Replacing the long-range repulsion in a C₁₂H₁₀ hydrocarbon with one square and one hexagon by a short-range lower bound

The molecule is C₁₂H₁₀, with the SMILES C=C1C(=C)C2=CC(=C)C(=C)C=C12. Its 12 carbons, numbered in that order, have one π orbital each, and the 13 bonds are 1–2–3–4, 5–6–7–8, 9–10, 11–12, 2–12, 3–5, 5–12, 7–9 and 9–11. The Hamiltonian is H = −t Σ hᵢⱼ + U Σ nᵢ↑nᵢ↓ + Σ Vᵢⱼ(nᵢ − 1)(nⱼ − 1), where hᵢⱼ = Σσ (c†ᵢσ cⱼσ + h.c.) hops along a bond. Here t = 2.4 eV and U = 8 eV. The geometry is idealized as flat, with bonds of 1.4 Å, regular rings and radial bonds from the rings. The last sum has each pair of atoms once. At r Å apart, Vᵢⱼ is the screened form U/(2√(1 + 0.6117r²)) rounded to 0.01 eV, which at the shortest distances gives 2.70 eV at 1.40 Å, 2.17 eV at 1.98 Å and 1.87 eV at 2.42 Å.

E₀ is the lowest energy of this finite Pariser–Parr–Pople model with 12 π electrons. How much of the repulsion can a short-range model keep, while staying below it as an operator?

Bounds are rounded outwards (lower ones down, upper ones up), and the uniform repulsion W is rounded down. Errors come from the printed numbers.

Up to one-body terms the repulsion is ½Σᵢⱼ Vᵢⱼnᵢnⱼ, with Vᵢᵢ = U. Its rows for inequivalent atoms are:
atom 1: 8.00, 2.70, 1.77, 1.42, 1.42, 1.04, 0.93, 0.74, 1.01, 0.83, 1.33, 1.77
atom 2: 2.70, 8.00, 2.70, 1.77, 2.17, 1.43, 1.20, 0.91, 1.27, 0.98, 1.71, 2.70
atom 5: 1.42, 2.17, 2.70, 1.77, 8.00, 2.70, 1.87, 1.31, 1.66, 1.16, 1.87, 2.70
atom 6: 1.04, 1.43, 1.71, 1.33, 2.70, 8.00, 2.70, 1.87, 1.87, 1.31, 1.66, 1.87
atom 7: 0.93, 1.20, 1.27, 1.01, 1.87, 2.70, 8.00, 2.70, 2.70, 1.87, 1.87, 1.66
atom 8: 0.74, 0.91, 0.98, 0.83, 1.31, 1.87, 2.70, 8.00, 1.87, 1.66, 1.31, 1.16

Put xᵢ = nᵢ − 1, so that Σxᵢ = 0; all eigenvalues below are on such neutral vectors. If V − W is positive semidefinite on them, dropping ½x·(V − W)x can only lower the energy. This is Onsager's argument, and it leaves the repulsion W and a one-body potential. The simpler model's ground state, tried in the full H, also gives an upper bound. A uniform on-site W can be as large as V's least eigenvalue, 4.541 eV, whose charge pattern is (0.13, −0.39, 0.39, −0.13, −0.44, 0.26, −0.26, 0.07, 0.26, −0.07, −0.26, 0.44). With W = 4.54 eV, the dropped term's mean in H's numerical ground state is spread over V's eigenvectors as follows.

eigenvalue v | ⟨x²⟩ along it | ½(v − 4.54)⟨x²⟩
4.541 | 0.5784 | 0.0003
4.687 | 0.5215 | 0.038
4.891 | 0.5093 | 0.089
5.038 | 0.4916 | 0.122
5.293 | 0.4325 | 0.163
5.740 | 0.3978 | 0.239
5.926 | 0.2397 | 0.166
6.913 | 0.1401 | 0.166
7.369 | 0.1810 | 0.256
8.055 | 0.1179 | 0.207
11.140 | 0.0710 | 0.234

A small semidefinite program then chooses, for each of three ranges, a W that is positive semidefinite on neutral vectors and makes that mean nearly least, and V − W ⪰ 0 is checked exactly after rounding. The table has one entry of each symmetry class where some W isn't 0.

atom or pair | V | W on-site | W up to one bond | W up to two bonds
1 | 8.00 | 5.61 | 6.18 | 6.27
2 | 8.00 | 4.19 | 5.34 | 5.90
5 | 8.00 | 4.37 | 5.16 | 5.85
6 | 8.00 | 5.08 | 5.55 | 6.02
7 | 8.00 | 4.05 | 5.54 | 5.84
8 | 8.00 | 5.76 | 5.81 | 6.18
1–2 | 2.70 | 0 | 0.64 | 0.84
2–3 | 2.70 | 0 | 0.32 | 0.74
2–12 | 2.70 | 0 | 0.27 | 0.80
5–6 | 2.70 | 0 | 0.47 | 0.72
5–12 | 2.70 | 0 | 0.31 | 0.72
6–7 | 2.70 | 0 | 0.47 | 0.84
7–8 | 2.70 | 0 | 0.55 | 0.84
7–9 | 2.70 | 0 | 0.50 | 0.61
1–3 | 1.77 | 0 | 0 | 0.09
1–12 | 1.77 | 0 | 0 | 0.20
2–5 | 2.17 | 0 | 0 | 0.38
2–11 | 1.71 | 0 | 0 | 0.10
5–7 | 1.87 | 0 | 0 | 0.13
5–11 | 1.87 | 0 | 0 | 0.09
6–8 | 1.87 | 0 | 0 | 0.41
6–9 | 1.87 | 0 | 0 | 0.10
7–10 | 1.87 | 0 | 0 | 0.08

Each interacting model's energy is certified by Barta's inequality in Lieb's cone of spin-reflection-positive states, in about 13 s. The best determinant found, which breaks spin symmetry with |n↑ − n↓| up to 0.72, gives −20.919 eV, which is 2.231 eV above the last row's upper bound. Errors are measured from that bound, as shares of this correlation energy.

W | largest eigenvalue of V − W | dropped term's mean in H's state | Σ⟨nᵢ↑nᵢ↓⟩ in the simpler model | E₀ ≥ | E₀ ≤ | lower bound's error
none (Hartree) | 11.14 | 10.037 | 3.00 | −36.349 | −19.766 | 592%
uniform on-site | 6.60 | 1.680 | 2.03 | −24.973 | −22.993 | 82%
on-site | 6.41 | 1.304 | 1.96 | −24.549 | −23.046 | 63%
up to one bond | 4.64 | 0.614 | 1.91 | −23.793 | −23.121 | 29%
up to two bonds | 3.52 | 0.299 | 1.87 | −23.460 | −23.140 | 14%
all of V | 0.00 | 0.000 | 1.84 | −23.151 | −23.150 | –

Cutting V off in the fluctuations x, while keeping the one-body potential, isn't safe. Taking U alone or U and the bonds' Vᵢⱼ as W leaves least eigenvalues of −3.46 and −3.85 eV in V − W, and gives energies of about −19.034 and −22.992 eV, both above E₀.